Stretching zero-point energy of AgCN

Consider the 2 bonds of AgCN, leaving out all other motion: 1 is C–Ag (2.033 Å, a = 1.46 Å⁻¹); 2 is C–N (1.156 Å, a = 2.16 Å⁻¹). With Δrᵢ a bond's extension and aᵢ its Morse parameter, let xᵢ = aᵢΔrᵢ ∈ ℝ, pᵢ = −i∂/∂xᵢ and yᵢ = 1 − exp(−xᵢ). Wilson's kinetic matrix and B3LYP/def2-TZVPP force constants, rounded and without couplings under 0.4%, give symmetric matrices g and f. In cm⁻¹, H = p·gp + y·fy, with

p·gp = 3.33p₁² + 12.2p₂² − 8.9p₁p₂,
y·fy = 22700y₁² + 102000y₂².

Bound its lowest eigenvalue E. All claims are about this model, not about experiment.

Bounds, including any figure marked "at least" or "at most", are rounded outwards (lower ones down, upper ones up); within lower bounds, ε and d·η/2 are rounded up, and the bonds' energies down, while the full N is shrunk slightly. The percentages below come from the printed numbers.

Uncoupled, each bond would be a Morse oscillator with energy √(gᵢᵢfᵢᵢ) − gᵢᵢ/4, in all 274.106 + 1112.477 = 1386.583. Since |2gᵢⱼpᵢpⱼ| ≤ ε(gᵢᵢpᵢ² + gⱼⱼpⱼ²) for ε = |gᵢⱼ|/√(gᵢᵢgⱼⱼ), and likewise for f, paying for the cross terms leaves the shares (0.301, 0.301) of the gᵢᵢ and (1, 1) of the fᵢᵢ. So E ≥ 150.59 + 611.09 = 761.68, and with one quantum in bond 1 the next level is at least 1061.35.

Completing a square with any vector field F(x) gives p·gp ≥ div F − F·g⁻¹F. Take F = N(y − η) for a matrix N with diagonal d, so that div F = Σdᵢ(1 − yᵢ), and put η = f⁻¹d/2. What remains is a quadratic form, and

E ≥ tr N − d·η/2 whenever f − Nᵀg⁻¹N ⪰ 0.

For N = diag(79.8, 762.9) that matrix has the pivots 19000, 3.66, and E ≥ 842.7 − 1.50. The choice N = √(gf) makes the matrix vanish. Its trace is half the sum of the harmonic frequencies 387.8, 2264.9, which before their rounding is at least 1326.328. It has d = (222.55, 1103.78) and η = (0.00490, 0.00541), whose unrounded values give d·η/2 ≤ 3.532. A rounded version that passes the test exactly is N = [222.54, −342.22; −76.16, 1103.77], which gives 1322.77.

From above, take the product of exp(−bᵢ(1 − mᵢ)xᵢ + bᵢyᵢ), with b = (82.56, 91.44) and means ⟨y⟩ = m = (0.00606, 0.00547). Its energy is 691.36 (kinetic) + 691.33 (variances) + 3.89 (m·fm). Ritz's method multiplies it by polynomials in y. Each distance below is to the best opposite bound, 1322.796 or 1322.882, relative to the anharmonic correction 3.532.

method | bound | distance | time
N diagonal | ≥ 841.20 | 13600% | 30 ms
N full (4 entries) | ≥ 1322.796 | 2.4% | 1 ms
degree 0 (1 function) | ≤ 1386.6 | 1810% | 10 ms
degree 2 (6 functions) | ≤ 1328.0 | 147% | 10 ms
degree 4 (15 functions) | ≤ 1323.39 | 17% | 10 ms
degree 6 (28 functions) | ≤ 1322.94 | 4.1% | 10 ms
degree 8 (45 functions) | ≤ 1322.888 | 2.6% | 10 ms
degree 12 (91 functions) | ≤ 1322.882 | 2.4% | 10 ms

Temple's inequality cannot start, since 1061.35 is 262 below the trial energy. So 1322.796 ≤ E ≤ 1322.882 for AgCN, and the uncoupled value is too high by at least 63.

Relative to the diagonal, bonds 1 and 2 are coupled by −0.698 in g and 0 in f, and their y's have correlation −0.325 in the Ritz state. Ignoring it costs at most 490 from below (N diagonal) and at most 64 from above (a product).

Gaps and ratios use the printed bounds unless stated. Intermediate decimals and uncertified values are each rounded from full precision. The final lower bound is that of the full N, kept to eight decimals. The rounded N that is printed proves less.